Ground-state phase diagram of the Ising model on the checkerboard lattice

The infinite checkerboard lattice consists of the integer points (x, y) with x + y odd, with metric R² = x² + y². Only symmetries that also keep the grid of points with x and y both even count. Each site has a spin σ = ±1, and H = Σ J σᵢσⱼ, counting each pair once, with couplings labelled by symmetry class.

class | R² | example | pairs per site
1 | 2 | (1,0) to (0,1) | 2
2 | 4 | (−1,0) to (1,0) | 1
2′ | 4 | (0,1) to (2,1) | 1

Bound the ground-state energy per site, E₀, for all real J₁, J₂ and J₂′.

With spatial averages C = ⟨σᵢσⱼ⟩, the energy per site is E = 2J₁C₁ + J₂C₂ + J₂′C₂′. An inequality that holds in every state of a small cluster can be averaged over all the cluster's symmetry images. That makes it a linear constraint on these moments in any configuration, periodic or not. Below, a, b, c, … are the values on a cluster's sites, in order, and brackets give the classes of their pairs.

On the right triangle a (1,0), b (0,1), c (2,1) [ab, ac in class 1; bc in 2′], ⟨(b+c−a)²⟩ = 3 − 4C₁ + 2C₂′ ≥ 1, as the sum is odd, so L₁ = 1 − 2C₁ + C₂′ ≥ 0.
On the right triangle a (−1,0), b (1,0), c (0,1) [ac, bc in 1; ab in 2], (a+b−c)² ≥ 1 gives L₂ = 1 − 2C₁ + C₂ ≥ 0.
On the sites of L₁, (a+b+c)² ≥ 1 gives L₃ = 1 + 2C₁ + C₂′ ≥ 0.
On the sites of L₂, (a+b+c)² ≥ 1 gives L₄ = 1 + 2C₁ + C₂ ≥ 0.

These, with the obvious 1 − C₂ ≥ 0 and 1 − C₂′ ≥ 0, enclose a polytope with 5 vertices. As E is linear, its least value at a vertex bounds E₀ from below.

vertex | k with Lₖ = 0 | C₁ | C₂ | C₂′ | E
I | 1, 2 | 1 | 1 | 1 | 2J₁ + J₂ + J₂′
II | 3, 4 | −1 | 1 | 1 | J₂ + J₂′ − 2J₁
III | 1, 2, 3, 4 | 0 | −1 | −1 | −J₂ − J₂′
IV | 1, 3 | 0 | 1 | −1 | J₂ − J₂′
V | 2, 4 | 0 | −1 | 1 | J₂′ − J₂

Periodic structures realize these:
I: σ = +1 everywhere.
II: σ = −1 only where x ≡ 0 mod 2 (2-site cell).
III: σ = −1 only where x − y ≡ 1 mod 4 (4-site √2×√2 cell).
IV: σ = −1 only at (1,0), (3,0), (0,1), (0,3), with periods (4,0), (0,4) (8-site 2×2 cell).
V: σ = −1 only at (1,0), (0,1), (2,1), (1,2), with periods (4,0), (0,4) (8-site 2×2 cell).

As all 5 are realized, the bound is always exact. A realized vertex is a ground state wherever no adjacent vertex (in brackets) is lower:
I: J₁ ≤ 0 (II), J₁ + J₂ + J₂′ ≤ 0 (III), J₁ + J₂′ ≤ 0 (IV), J₁ + J₂ ≤ 0 (V).
II: J₁ ≥ 0 (I), J₁ ≥ J₂ + J₂′ (III), J₁ ≥ J₂′ (IV), J₁ ≥ J₂ (V).
III: J₁ + J₂ + J₂′ ≥ 0 (I), J₂ + J₂′ ≥ J₁ (II), J₂ ≥ 0 (IV), J₂′ ≥ 0 (V).
IV: J₁ + J₂′ ≥ 0 (I), J₂′ ≥ J₁ (II), J₂ ≤ 0 (III).
V: J₁ + J₂ ≥ 0 (I), J₂ ≥ J₁ (II), J₂′ ≤ 0 (III).

The last table starts from the box in which each moment has its own range, and admits the Lₖ by cluster size. It counts the region's vertices and those that a structure realizes. The searches whose results were kept took 0.2 s.

inequalities | vertices | realized | relative volume
none | 8 | 2 | 3.00
up to 3 sites | 5 | 5 | 1.00